# A lower bound that keeps the on-site repulsion, by freezing one spin at a time: one C–O σ bond and one lone pair of trifluoroacetic acid with its C2–O1–H angle at 125°

Trifluoroacetic acid (C₂HF₃O₂, SMILES OC(=O)C(F)(F)F, with its heavy atoms numbered from the left), with its C2–O1–H angle set to 125°. Bond lengths in Å: O1–C2 1.32. We keep 4 electrons in 3 atom-centred combinations of RHF/6-31G orbitals, and freeze the other 52. They are 1 = sp(O1→C2), 2 = sp(C2→O1), 3 = p(O3). Only the Coulomb integrals (pp|qq) are kept, and the mean field of the others is included in h.

H = Σ h_pq E_pq + ½ Σ (pq|rs) (E_pq E_rs − δ_qr E_ps), where E_pq = a†_p↑ a_q↑ + a†_p↓ a_q↓. It is defined by these rounded integrals, in units of 10 millihartree, with h_pq = h_qp and (pq|rs) = (qp|rs) = (rs|pq). Any others are zero.
h11 = −215, h22 = −186, h33 = −190, h12 = −58, h13 = −6, h23 = 16
(11|11) = 107, (11|22) = 57, (11|33) = 26, (22|22) = 81, (22|33) = 36, (33|33) = 78

Proved bounds are rounded outwards, gaps and percentages come from the printed bounds, and a number after “at most” is rounded up. Means, estimates and other approximate numbers below are rounded one at a time, so a list of them can miss its exact total in the last digit, and one that shows as zero may just be small.

The aim is to bound the lowest energy E of 4 electrons from below, by an argument whose matrices have only one row for each orbital. Write n1 = E_11, T12 = E_12 + E_21 and so on, and |A|² = A†A.

## A trial state

For an upper bound use a Gutzwiller state ψ. Start from the determinant with these molecular orbitals, given as unnormalized combinations of orbitals 1 to 3:
two electrons in each of (50, 33, 1) and (2, −3, 25)
Expand it in occupations of the original orbitals, and multiply each term by g_p for every doubly occupied p, with g = (0.75, 0.95, 0.7).
Summing exactly over its 9 determinants gives, for the occupations and the main hops,
⟨n1⟩ ≈ 1.26, ⟨n2⟩ ≈ 0.81, ⟨n3⟩ ≈ 1.93, ⟨T12⟩ ≈ 1.85, ⟨T13⟩ ≈ 0.44, ⟨T23⟩ ≈ −0.57
The one-electron part of H has the mean −907.61 and the repulsion 276.17, both rounded up, so E ≤ −631.44.

## Dropping the fluctuations

Measure the charges from round values near their means, δn = n − (1.3, 0.8, 1.9), and let W = ½ Σ (pp|qq) δn_p δn_q, summed over all p and q. Then
H − W = −435.345 − 34.4 n1 − 19.2 n2 − 18.2 n3 − 58 T12 − 6 T13 + 16 T23
Call the matrix of this one-electron operator F. Its eigenvalues, rounded down and checked exactly, are −85.86, −22.35 and 36.4. The Coulomb matrix (pp|qq) is positive definite, so dropping W and filling the lowest levels gives Onsager's bound, E ≥ −435.345 − 2·85.86 − 2·22.35 = −651.765.

That is about 20.33 below the upper bound, and ⟨W⟩ in ψ accounts for 17.22 of it, because hopping keeps the charges fluctuating:
⟨δn1²⟩ ≈ 0.40, ⟨δn2²⟩ ≈ 0.42, ⟨δn3²⟩ ≈ 0.07

## How much on-site repulsion can be kept

The next argument can handle on-site terms ½ u_p δn_p², so take as much of them out of W as leaves the rest a sum of squares. Then Σ u_p c_p² can't exceed Σ (pp|qq) c_p c_q for any charges c that add up to zero. The tightest limits from moving one charge between two orbitals, along with the tightest for each orbital, are
u1 + u2 ≤ 74, u2 + u3 ≤ 87
W is smallest on a pattern of charges near c = (−1, 2, −1), which gives the limit u1 + 4 u2 + u3 ≤ 189.
Each unit of u_p gains about ½ ⟨δn_p²⟩, and the estimates here use unrounded values. Equal values can go up to about 31.1, for an estimated gain of 13.7. By this estimate, it is better to spend where the fluctuation is largest for its coefficient in these limits. Within the limits from every possible c, we maximize a weighted sum of the √(u_p + ū), where ū is the limit for equal values. We try weighting by the fluctuations, and then by how fast each u_p raises the next argument's bound, and keep the u with the higher bound. Tuning numerically gives
u = (59, 13, 72), with an estimated gain of 16.8.
The δn add up to zero, so eliminate δn3 from W′ = W − ½ Σ u_p δn_p² and complete the square in each of the others in turn. The weights are about 1.0 and 0.75, both positive, so W′ ≥ 0, and dropping it leaves a Hubbard model.

## Freezing one spin at a time

Let z_p = n_p − 1 and s_pσ = 2 a†_pσ a_pσ − 1, which is ±1. Then ½ u_p z_p² = Δ_p (1 + s_p↑ s_p↓), with Δ = u/4. Following Langer and Mattis, give half of this interaction to each spin. The up electrons then move in a potential ±Δ_p that the down electrons set:
K↑ = Σ M_pq (a†_p↑ a_q↑ − ½ δ_pq), with M_pq = f_pq + δ_pq Δ_p s_p↓,
and likewise for K↓. Off the diagonal, f = F. On it, f_pp = F_pp − u_p z̄_p − μ − v_p, where z̄ = z − δn is roughly the mean of z, and μ is a chemical potential, which is tuned, and usually puts zero between the filled and empty eigenvalues of f, or near a half-filled one. The terms v_p z_p are held back to cancel ones that the squares will produce, so v is adjusted to match those, both before and after the squares are rounded. Take
Δ = (14.75, 3.25, 18)
z̄ = (0.3, −0.2, 0.9)
μ = 2
v = (−4.5, 0.5, −16.4)
Then f has the diagonal (−49.6, −19.1, −68.6). The constant gains tr F + Σ Δ + ½ Σ u z̄² + μ Σ z, and becomes −435.345 − 71.8 + 36 + 32.075 + 2 = −437.07. So
H ≥ K↑ + K↓ − 437.07 − 4.5 z1 + 0.5 z2 − 16.4 z3

For two vectors χ and φ, let C = Σ χ_p a_p↑ and B = Σ (Mφ)_p a_p↑. The s_p↓ commute with every a_q↑, so B†B + BB† is just |Mφ|², and the terms with six fermion operators cancel between these two squares:
|wC + B|² + |wC† − B†|² = w² |χ|² + |Mφ|² + w ([C†, B] + [B†, C])
If the χ and φ run over dual bases, the commutators add up to 4K↑. Since s² = 1, |Mφ|² = φ·Qφ + 2 Σ Δ_p φ_p (fφ)_p s_p↓, where Q = f² + Δ². So, dividing by 4w and adding the two spins,
K↑ + K↓ ≥ −Σ (w |χ|² + φ·Qφ/w)/2 − Σ r_p z_p, with r_p = Δ_p Σ φ_p (fφ)_p/w,
where the unlabelled sums run over the basis, and each member has its own w > 0. Call the first sum the cost. The lower triangle of Q, rounded, is
1: 6078
2: 3889, 3995
3: −219, −1055, 5322

## Choosing the basis

The simplest choice makes χ = φ each orbital in turn, with w = √Q_pp. The cost is then about 78.0 + 63.2 + 73.0 = 214.2, which would give about −651.3 if the terms in z still cancelled. That wastes the off-diagonal part of Q. Replacing the basis vector φ⁽ᵏ⁾ by φ⁽ᵏ⁾ − x φ⁽ʲ⁾, and χ⁽ʲ⁾ by χ⁽ʲ⁾ + x χ⁽ᵏ⁾, keeps the bases dual. To second order it is best at x = Q_jk/(w_j (w_j + w_k)), where it gains Q_jk²/(2 w_j w_k (w_j + w_k)). These are the pairs with a Q_jk that is not rounded to zero, or the twelve largest if there are more, worked out from the unrounded Q.

| j, k | x | estimated gain |
| --- | --- | --- |
| 1, 2 | 0.35 | 10.87 |
| 1, 3 | −0.02 | 0.03 |
| 2, 3 | −0.12 | 0.89 |

No basis can bring the cost below the trace of √Q, which is about 198.6. That is reached when Σ w χχᵀ = √Q, so take the χ from completing squares in √Q, which to first order gives the x above. We choose the basis before the last adjustment of v, and so with a Q slightly different from the one shown. The dual vectors φ form a triangular matrix. Round it to one decimal, move entries below its diagonal by 0.1 where that lowers the cost, and drop those that gain almost nothing. The χ are then the exact duals of the φ, and are shown rounded. Each w is near √(φ·Qφ/|χ|²), and each cost (w |χ|² + φ·Qφ/w)/2 is rounded up.

| φ | χ | φ·Qφ | w | cost |
| --- | --- | --- | --- | --- |
| (1, 0, 0) | (1, 0.4, 0.02) | 6078 | 72 | 83.99 |
| (−0.4, 1, 0) | (0, 1, −0.2) | 1857 | 42 | 43.95 |
| (−0.1, 0.2, 1) | (0, 0, 1) | 5009 | 71 | 70.78 |

They give r ≈ (−4.54, 0.48, −16.43). Since |z_p| ≤ 1, what is left of Σ (v_p − r_p) z_p is at least −0.09. Hence
E ≥ −437.07 − 83.99 − 43.95 − 70.78 − 0.09 = −635.88
which closes 78% of the gap between Onsager's bound and the upper bound.

## Where the slack is

The lower bound is at most 4.44 below the upper bound. Evaluating each nonnegative part in ψ shows where that slack lies.

| part | slack |
| --- | --- |
| W′, the repulsion that was dropped | 0.44 |
| the squares of the first row | 0.69 |
| the squares of the second row | 0.46 |
| the squares of the third row | 2.69 |
| rounding, and the leftover terms in z | 0.14 |
| rounding of the total and of the rows above | 0.02 |

## Result

So −635.88 ≤ E ≤ −631.44 is proved for this Hamiltonian. The window is 4.44 wide (about 44 millihartree). Diagonalizing in floating point gives E ≈ −631.49, which isn't part of the proof.

# The same method for one C–O σ bond and one lone pair of trifluoroacetic acid with its C2–O1–H angle at 180°

Trifluoroacetic acid (C₂HF₃O₂, SMILES OC(=O)C(F)(F)F, with its heavy atoms numbered from the left), with its C2–O1–H angle set to 180°. Bond lengths in Å: O1–C2 1.32. We keep 4 electrons in 3 atom-centred combinations of RHF/6-31G orbitals, and freeze the other 52. They are 1 = sp(O1→C2), 2 = sp(C2→O1), 3 = p(O3). Only the Coulomb integrals (pp|qq) are kept, and the mean field of the others is included in h.

H = Σ h_pq E_pq + ½ Σ (pq|rs) (E_pq E_rs − δ_qr E_ps), where E_pq = a†_p↑ a_q↑ + a†_p↓ a_q↓. It is defined by these rounded integrals, in units of 10 millihartree, with h_pq = h_qp and (pq|rs) = (qp|rs) = (rs|pq). Any others are zero.
h11 = −215, h22 = −178, h33 = −188, h12 = −57, h13 = −6, h23 = 17
(11|11) = 105, (11|22) = 56, (11|33) = 26, (22|22) = 81, (22|33) = 37, (33|33) = 78

The aim is to bound the lowest energy E of 4 electrons from below, by an argument whose matrices have only one row for each orbital.

## A trial state

For an upper bound use a Gutzwiller state ψ. Start from the determinant with these molecular orbitals, given as unnormalized combinations of orbitals 1 to 3:
two electrons in each of (5, 3, 0) and (1, −3, 20)
Expand it in occupations of the original orbitals, and multiply each term by g_p for every doubly occupied p, with g = (0.75, 0.95, 0.7).
Summing exactly over its 9 determinants gives, for the occupations and the main hops,
⟨n1⟩ ≈ 1.34, ⟨n2⟩ ≈ 0.74, ⟨n3⟩ ≈ 1.92, ⟨T12⟩ ≈ 1.80, ⟨T13⟩ ≈ 0.45, ⟨T23⟩ ≈ −0.63
The one-electron part of H has the mean −896.977 and the repulsion 276.924, both rounded up, so E ≤ −620.05.

## Dropping the fluctuations

Measure the charges from round values near their means, δn = n − (1.4, 0.7, 1.9), and let W = ½ Σ (pp|qq) δn_p δn_q, summed over all p and q. Then
H − W = −436.785 − 31.9 n1 − 13.1 n2 − 16.5 n3 − 57 T12 − 6 T13 + 17 T23
Its eigenvalues, rounded down and checked exactly, are −80.94, −20.87 and 40.29. The Coulomb matrix (pp|qq) is positive definite, so dropping W and filling the lowest levels gives Onsager's bound, E ≥ −436.785 − 2·80.94 − 2·20.87 = −640.405.

That is about 20.36 below the upper bound, and ⟨W⟩ in ψ accounts for 16.98 of it, because hopping keeps the charges fluctuating:
⟨δn1²⟩ ≈ 0.38, ⟨δn2²⟩ ≈ 0.41, ⟨δn3²⟩ ≈ 0.07

## How much on-site repulsion can be kept

The next argument can handle on-site terms ½ u_p δn_p², so take as much of them out of W as leaves the rest a sum of squares. Then Σ u_p c_p² can't exceed Σ (pp|qq) c_p c_q for any charges c that add up to zero. The tightest limits from moving one charge between two orbitals, along with the tightest for each orbital, are
u1 + u2 ≤ 74, u2 + u3 ≤ 85
W is smallest on a pattern of charges near c = (−1, 2, −1), which gives the limit u1 + 4 u2 + u3 ≤ 187.
Equal values can go up to about 30.9, for an estimated gain of 13.4. Tuning numerically gives
u = (59, 13, 70), with an estimated gain of 16.5.
The δn add up to zero, so eliminate δn3 from W′ = W − ½ Σ u_p δn_p² and complete the square in each of the others in turn. The weights are about 1.0 and 0.75, both positive, so W′ ≥ 0, and dropping it leaves a Hubbard model.

## Freezing one spin at a time

Take
Δ = (14.75, 3.25, 17.5)
z̄ = (0.4, −0.3, 0.9)
μ = 5
v = (−5.5, 0.8, −15.9)
Then f has the diagonal (−55, −15, −68.6). The constant gains tr F + Σ Δ + ½ Σ u z̄² + μ Σ z, and becomes −436.785 − 61.5 + 35.5 + 33.655 + 5 = −424.13. So
H ≥ K↑ + K↓ − 424.13 − 5.5 z1 + 0.8 z2 − 15.9 z3

The lower triangle of Q, rounded, is
1: 6528
2: 3888, 3774
3: −227, −1079, 5337

## Choosing the basis

The simplest choice makes χ = φ each orbital in turn, with w = √Q_pp. The cost is then about 80.8 + 61.4 + 73.1 = 215.3, which would give about −639.4 if the terms in z still cancelled. That wastes the off-diagonal part of Q. These are the pairs with a Q_jk that is not rounded to zero, or the twelve largest if there are more, worked out from the unrounded Q.

| j, k | x | estimated gain |
| --- | --- | --- |
| 1, 2 | 0.34 | 10.71 |
| 1, 3 | −0.02 | 0.03 |
| 2, 3 | −0.13 | 0.96 |

No basis can bring the cost below the trace of √Q, which is about 199.9. That is reached when Σ w χχᵀ = √Q, so take the χ from completing squares in √Q, which to first order gives the x above.

| φ | χ | φ·Qφ | w | cost |
| --- | --- | --- | --- | --- |
| (1, 0, 0) | (1, 0.4, 0.02) | 6528 | 75 | 87.04 |
| (−0.4, 1, 0) | (0, 1, −0.2) | 1708 | 41 | 42.15 |
| (−0.1, 0.2, 1) | (0, 0, 1) | 5012 | 71 | 70.8 |

They give r ≈ (−5.533, 0.799, −15.923). Since |z_p| ≤ 1, what is left of Σ (v_p − r_p) z_p is at least −0.06. Hence
E ≥ −424.13 − 87.04 − 42.15 − 70.8 − 0.06 = −624.18
which closes 80% of the gap between Onsager's bound and the upper bound.

## Where the slack is

The lower bound is at most 4.13 below the upper bound.

| part | slack |
| --- | --- |
| W′, the repulsion that was dropped | 0.43 |
| the squares of the first row | 0.81 |
| the squares of the second row | 0.30 |
| the squares of the third row | 2.47 |
| rounding, and the leftover terms in z | 0.11 |
| rounding of the total and of the rows above | 0.01 |

## Result

So −624.18 ≤ E ≤ −620.05 is proved for this Hamiltonian. The window is 4.13 wide (about 41 millihartree). Diagonalizing in floating point gives E ≈ −620.11, which isn't part of the proof.

# The same method for the π electrons of dinitrogen tetroxide

Dinitrogen tetroxide (N₂O₄, SMILES O=[N+]([O-])[N+](=O)[O-], with its heavy atoms numbered from the left). Bond lengths in Å: O1–N2, N2–O3, N4–O5, N4–O6 1.18. We keep 8 electrons in 6 atom-centred combinations of RHF/6-31G* orbitals, and freeze the other 38. They are 1 = p(O1), 2 = p(N2), 3 = p(O3), 4 = p(N4), 5 = p(O5), 6 = p(O6). Only the Coulomb integrals (pp|qq) are kept, and the mean field of the others is included in h.

H = Σ h_pq E_pq + ½ Σ (pq|rs) (E_pq E_rs − δ_qr E_ps), where E_pq = a†_p↑ a_q↑ + a†_p↓ a_q↓. It is defined by these rounded integrals, in units of 10 millihartree, with h_pq = h_qp and (pq|rs) = (qp|rs) = (rs|pq). Any others are zero.
h11 = −255, h22 = −288, h33 = −255, h44 = −288, h55 = −255, h66 = −255, h12 = −18, h13 = 3, h16 = −1, h23 = −18, h24 = −6, h35 = −1, h45 = −18, h46 = −18, h56 = 3
(11|11) = 81, (11|22) = 40, (11|33) = 24, (11|44) = 21, (11|55) = 16, (11|66) = 20, (22|22) = 79, (22|33) = 40, (22|44) = 29, (22|55) = 21, (22|66) = 21, (33|33) = 81, (33|44) = 21, (33|55) = 20, (33|66) = 16, (44|44) = 79, (44|55) = 40, (44|66) = 40, (55|55) = 81, (55|66) = 24, (66|66) = 81

The aim is to bound the lowest energy E of 8 electrons from below, by an argument whose matrices have only one row for each orbital.

## A trial state

For an upper bound use a Gutzwiller state ψ. Start from the determinant with these molecular orbitals, given as unnormalized combinations of orbitals 1 to 6:
two electrons in each of (50, 20, −5, 1, 0, 0), (−5, 20, 50, 1, 0, 0), (0, 1, 0, 20, 50, −5) and (0, 1, 0, 20, −5, 50)
Expand it in occupations of the original orbitals, and multiply each term by g_p for every doubly occupied p, with g = (0.45, 0.9, 0.45, 0.9, 0.45, 0.45).
Summing exactly over its 169 determinants gives, for the occupations and the main hops,
⟨n1⟩ ≈ 1.44, ⟨n2⟩ ≈ 1.13, ⟨n3⟩ ≈ 1.44, ⟨n4⟩ ≈ 1.13, ⟨n5⟩ ≈ 1.44, ⟨n6⟩ ≈ 1.44, ⟨T12⟩ ≈ 1.33, ⟨T23⟩ ≈ 1.33, ⟨T24⟩ ≈ 0.10, ⟨T45⟩ ≈ 1.33, ⟨T46⟩ ≈ 1.33
The one-electron part of H has the mean −2216.283 and the repulsion 834.971, both rounded up, so E ≤ −1381.31.

## Dropping the fluctuations

Measure the charges from round values near their means, δn = n − (1.5, 1.1, 1.5, 1.1, 1.4, 1.4), and let W = ½ Σ (pp|qq) δn_p δn_q, summed over all p and q. Then
H − W = −1113.11 − 20.5 n1 − 29.9 n2 − 20.5 n3 − 33.7 n4 − 27.4 n5 − 27.4 n6 − 18 T12 + 3 T13 − T16 − 18 T23 − 6 T24 − T35 − 18 T45 − 18 T46 + 3 T56
Its eigenvalues, rounded down and checked exactly, are −57.26, −47.81, −30.55, −23.36, −4.32 and 3.87. The Coulomb matrix (pp|qq) is positive definite, so dropping W and filling the lowest levels gives Onsager's bound, E ≥ −1113.11 − 2·57.26 − 2·47.81 − 2·30.55 − 2·23.36 = −1431.07.

That is about 49.76 below the upper bound, and ⟨W⟩ in ψ accounts for 43.09 of it, because hopping keeps the charges fluctuating:
⟨δn1²⟩ ≈ 0.30, ⟨δn2²⟩ ≈ 0.41, ⟨δn3²⟩ ≈ 0.30, ⟨δn4²⟩ ≈ 0.41, ⟨δn5²⟩ ≈ 0.29, ⟨δn6²⟩ ≈ 0.29

## How much on-site repulsion can be kept

The next argument can handle on-site terms ½ u_p δn_p², so take as much of them out of W as leaves the rest a sum of squares. Then Σ u_p c_p² can't exceed Σ (pp|qq) c_p c_q for any charges c that add up to zero. The tightest limits from moving one charge between two orbitals, along with the tightest for each orbital, are
u1 + u2 ≤ 80, u2 + u3 ≤ 80, u2 + u4 ≤ 100, u4 + u5 ≤ 80, u4 + u6 ≤ 80
W is smallest on a pattern of charges near c = (−1, 2, −1, −2, 1, 1), which gives the limit u1 + 4 u2 + u3 + 4 u4 + u5 + u6 ≤ 372.
Equal values can go up to about 31.0, for an estimated gain of 30.9. Tuning numerically gives
u = (44, 20, 44, 20, 44, 44), with an estimated gain of 34.1.
With these values, the rest of W is smallest on a pattern of charges near c = (−3, 4, −3, −4, 3, 3), which gives the limit 9 u1 + 16 u2 + 9 u3 + 16 u4 + 9 u5 + 9 u6 ≤ 2260.
The δn add up to zero, so eliminate δn6 from W′ = W − ½ Σ u_p δn_p² and complete the square in each of the others in turn. The weights are about 17, 7.9, 6.0, 6.1 and 1.6, all positive, so W′ ≥ 0, and dropping it leaves a Hubbard model.

## Freezing one spin at a time

Take
Δ = (11, 5, 11, 5, 11, 11)
z̄ = (0.5, 0.1, 0.5, 0.1, 0.4, 0.4)
μ = −19
v = (−5.8, −0.5, −5.9, −0.9, −5.9, −6)
Then f has the diagonal (−17.7, −12.4, −17.6, −15.8, −20.1, −20). The constant gains tr F + Σ Δ + ½ Σ u z̄² + μ Σ z, and becomes −1113.11 − 159.4 + 54 + 18.24 − 38 = −1238.27. So
H ≥ K↑ + K↓ − 1238.27 − 5.8 z1 − 0.5 z2 − 5.9 z3 − 0.9 z4 − 5.9 z5 − 6 z6

The lower triangle of Q, rounded, is
1: 768
2: 488, 863
3: 218, 486, 765
4: 126, 169, 126, 959
5: −6, 126, 38, 592, 859
6: 38, 126, −6, 590, 204, 855

## Choosing the basis

The simplest choice makes χ = φ each orbital in turn, with w = √Q_pp. The cost is then about 27.7 + 29.4 + 27.7 + 31.0 + 29.3 + 29.2 = 174.3, which would give about −1412.6 if the terms in z still cancelled. That wastes the off-diagonal part of Q. These are the pairs with a Q_jk that is not rounded to zero, or the twelve largest if there are more, worked out from the unrounded Q.

| j, k | x | estimated gain |
| --- | --- | --- |
| 1, 2 | 0.31 | 2.56 |
| 1, 3 | 0.14 | 0.56 |
| 1, 4 | 0.08 | 0.16 |
| 1, 6 | 0.02 | 0.02 |
| 2, 3 | 0.29 | 2.55 |
| 2, 4 | 0.10 | 0.26 |
| 2, 5 | 0.07 | 0.16 |
| 2, 6 | 0.07 | 0.16 |
| 3, 4 | 0.08 | 0.16 |
| 4, 5 | 0.32 | 3.21 |
| 4, 6 | 0.32 | 3.20 |
| 5, 6 | 0.12 | 0.41 |

No basis can bring the cost below the trace of √Q, which is about 159.5. That is reached when Σ w χχᵀ = √Q, so take the χ from completing squares in √Q, which to first order gives the x above.

| φ | χ | φ·Qφ | w | cost |
| --- | --- | --- | --- | --- |
| (1, 0, 0, 0, 0, 0) | (1, 0.3, 0.09, 0.11, −0.04, −0.03) | 768 | 26 | 29.24 |
| (−0.3, 1, 0, 0, 0, 0) | (0, 1, 0.3, 0.03, 0.082, 0.074) | 639.2 | 24 | 26.56 |
| (0, −0.3, 1, 0, 0, 0) | (0, 0, 1, 0.1, −0.06, −0.054) | 551 | 23 | 23.67 |
| (−0.1, 0, −0.1, 1, 0, 0) | (0, 0, 0, 1, 0.4, 0.36) | 928 | 27 | 34.6 |
| (0.1, −0.1, 0.1, −0.4, 1, 0) | (0, 0, 0, 0, 1, −0.1) | 522 | 23 | 22.97 |
| (0.1, −0.1, 0.1, −0.4, 0.1, 1) | (0, 0, 0, 0, 0, 1) | 519.5 | 23 | 22.8 |

They give r ≈ (−5.82, −0.53, −5.91, −0.84, −5.83, −6.03). Since |z_p| ≤ 1, what is left of Σ (v_p − r_p) z_p is at least −0.22. Hence
E ≥ −1238.27 − 29.24 − 26.56 − 23.67 − 34.6 − 22.97 − 22.8 − 0.22 = −1398.33
which closes 66% of the gap between Onsager's bound and the upper bound.

## Where the slack is

The lower bound is at most 17.02 below the upper bound.

| part | slack |
| --- | --- |
| W′, the repulsion that was dropped | 8.99 |
| the squares of the first row | 1.63 |
| the squares of the second row | 0.68 |
| the squares of the third row | 1.55 |
| the squares of the fourth row | 0.61 |
| the squares of the fifth row | 1.77 |
| the squares of the sixth row | 1.54 |
| rounding, and the leftover terms in z | 0.25 |

## Result

So −1398.33 ≤ E ≤ −1381.31 is proved for this Hamiltonian. The window is 17.02 wide (about 170 millihartree). Diagonalizing in floating point gives E ≈ −1381.46, which isn't part of the proof.